Building a superpotential for a Coulomb, logarithmic and linear potential for bottomonium, one function at a time

In the continuum in three dimensions, H = −0.2∇² + V(r), in GeV and GeV⁻¹, for two quarks of mass 5, with V(r) = −0.25/r + 0.2 ln r + 0.1r. Bound the lowest level E with ℓ = 2 and with ℓ = 4 by factorizing H. Errors are relative to the kinetic energy.

Bounds are rounded outwards (lower ones down, upper ones up). Errors come from the printed numbers, unless stated otherwise.

For ℓ = 2 and any φ(r), let A = d/dr − 3/r + φ. On reduced radial functions H = 0.2A†A + L, where L = V + 0.2(φ′ + 6φ/r − φ²), so E ≥ inf L (Barta), as A†A ≥ 0. If the solution of Au = 0 has a finite norm and energy, it gives the upper bound ⟨L⟩. Maximizing inf L is a convex problem. Of 32 candidate terms, each step adds the one that does best and can be rounded and proved in interval arithmetic, with near ties going to the shorter formula. A few of the others, picked by rank, are compared with it, using unrounded and uncertified optima. The tables give each step's bounds, L at a few radii, and the time to round and prove the lower bound. Errors are measured from the middle of the node count's interval.

1. Alone, √(0.5 + r) leaves an error of 3.1%. Using a constant instead would make it 5.3 times as large, and using 1/(10 + r) instead would make it 7.4 times as large. With φ = 0.67√(0.5 + r), L = −0.25/r − 0.04489 + 0.01022r + 0.804√(0.5 + r)/r + 0.2 ln r + 0.067/√(0.5 + r) ≥ 0.6588, tightest at r ≈ 2.8. Here u = r³ exp(−67(0.5 + r)^(3/2)/150).
2. Adding r e^(−0.1r) removes 95% of the error. That gain would be 98% as large with r/√(25 + r²), 57% with √(2 + r) and under 1% with 1/r. With φ = 0.45√(0.5 + r) + 0.181r e^(−0.1r), L = −0.25/r − 0.02025 + 0.0595r + 0.54√(0.5 + r)/r + 0.2 ln r − 0.03258r√(0.5 + r)e^(−0.1r) + 0.2534e^(−0.1r) − 0.00362r e^(−0.1r) + 0.045/√(0.5 + r) − 0.0065522r²e^(−0.2r) ≥ 0.66723, tightest at r ≈ 1.7 and 3.3. Here u = r³ exp(−0.3(0.5 + r)^(3/2) + 18.1e^(−0.1r) + 1.81r e^(−0.1r)).
3. Adding √(2 + r) removes 93% of the error. That gain would be 67% as large with r/√(25 + r²), 27% with r e^(−0.04r²) and under 1% with 1/r. With φ = 1.063√(0.5 + r) + 0.0237r e^(−0.1r) − 0.35595√(2 + r), φ′ = 0.5315/√(0.5 + r) + 0.00237(10 − r)e^(−0.1r) − 0.177975/√(2 + r) and L ≥ 0.667685, tightest at r ≈ 1.9 and 3.7.
4. Adding r e^(−0.25r²) removes 66% of the error. That gain would be 82% as large with e^(−2r). With φ = 1.06√(0.5 + r) + 0.0266r e^(−0.1r) − 0.356552√(2 + r) + 0.00141r e^(−0.25r²), φ′ = 0.53/√(0.5 + r) + 0.00266(10 − r)e^(−0.1r) − 0.178276/√(2 + r) + 0.000705(2 − r²)e^(−0.25r²) and L ≥ 0.667708, tightest at r ≈ 1.3, 2.3 and 4.0.

A validated node count gives 0.667719619 < E < 0.667719620, with a kinetic energy near 0.290.
step | lower | error | upper | error | L(1) | L(1.9) | L(2.7) | L(3.7) | L(5) | time
1 | 0.6588 | 3.1% | 0.66807 | 0.12% | 0.7547 | 0.6701 | 0.6589 | 0.6650 | 0.6838 | 20 ms
2 | 0.66723 | 0.17% | 0.6677252 | 0.0019% | 0.67190 | 0.66732 | 0.66740 | 0.66740 | 0.67235 | 40 ms
3 | 0.667685 | 0.012% | 0.667719639 | 6.7×10⁻⁶% | 0.668372 | 0.667686 | 0.667703 | 0.667685 | 0.667862 | 0.2 s
4 | 0.667708 | 0.0040% | 0.6677196255 | 2.1×10⁻⁶% | 0.667762 | 0.667712 | 0.667713 | 0.667713 | 0.667807 | 0.2 s

Refitting without one term multiplies the final unrounded error by 63 (√(0.5 + r)), 110 (r e^(−0.1r)), 38 (√(2 + r)) and 3.3 (r e^(−0.25r²)). At step 4 the dual optimum (uncertified), the lowest-energy distribution that these terms can't rule out, puts probabilities 0.065, 0.624 and 0.311 at r ≈ 1.25, 2.32 and 4.10. Its ⟨r⟩ ≈ 2.80 and ⟨V⟩ ≈ 0.377 compare with the true 2.81 and 0.378.

For ℓ = 4, L = V + 0.2(φ′ + 10φ/r − φ²).

1. Alone, √(1 + r) leaves an error of 3.7%. Using a constant instead would make it 3.2 times as large, and using 1/(10 + r) instead would make it 4.7 times as large. With φ = 0.58√(1 + r), L = −0.25/r − 0.06728 + 0.03272r + 1.16√(1 + r)/r + 0.2 ln r + 0.058/√(1 + r) ≥ 0.952, tightest at r ≈ 4.1. Here u = r⁵ exp(−29(1 + r)^(3/2)/75).
2. Adding 1/(5 + r) removes 99% of the error. That gain would be 99.6% as large with e^(−0.2r). With φ = 0.697√(1 + r) − 2.5554/(5 + r), L = −0.25/r − 0.0971618 + 0.0028382r + 1.394√(1 + r)/r + 0.2 ln r + 0.0697/√(1 + r) + 0.71244552√(1 + r)/(5 + r) − 5.1108/(r(5 + r)) − 0.794933832/(5 + r)² ≥ 0.964601, tightest at r ≈ 2.2 and 4.5. Here u = r⁵ (5 + r)^(2.5554) exp(−697(1 + r)^(3/2)/1500).
3. Adding r/√(25 + r²) removes 71% of the error. That gain would be 93% as large with r e^(−0.1r). With φ = 0.707√(1 + r) − 2.602/(5 + r) − 0.02729r/√(25 + r²), φ′ = 0.3535/√(1 + r) + 2.602/(5 + r)² − 0.68225/(25 + r²)^(3/2) and L ≥ 0.964652, tightest at r ≈ 2.8 and 4.7.

A validated node count gives 0.964672508 < E < 0.964672509, with a kinetic energy near 0.339.
step | lower | error | upper | error | L(2) | L(3.1) | L(4.1) | L(5.2) | L(7) | time
1 | 0.952 | 3.7% | 0.96548 | 0.24% | 1.050 | 0.966 | 0.953 | 0.963 | 1.004 | 20 ms
2 | 0.964601 | 0.021% | 0.964672599 | 0.000027% | 0.964629 | 0.964667 | 0.964612 | 0.964671 | 0.965639 | 60 ms
3 | 0.964652 | 0.0060% | 0.9646725184 | 2.9×10⁻⁶% | 0.964873 | 0.964657 | 0.964658 | 0.964661 | 0.964925 | 0.1 s

At step 3 the dual optimum (uncertified), the lowest-energy distribution that these terms can't rule out, puts probabilities 0.34 and 0.66 at r ≈ 2.8 and 4.8. Its ⟨r⟩ ≈ 4.12 and ⟨V⟩ ≈ 0.624 compare with the true 4.13 and 0.626.

These factorizations alone put the excitation energy between 0.296932 and 0.296965.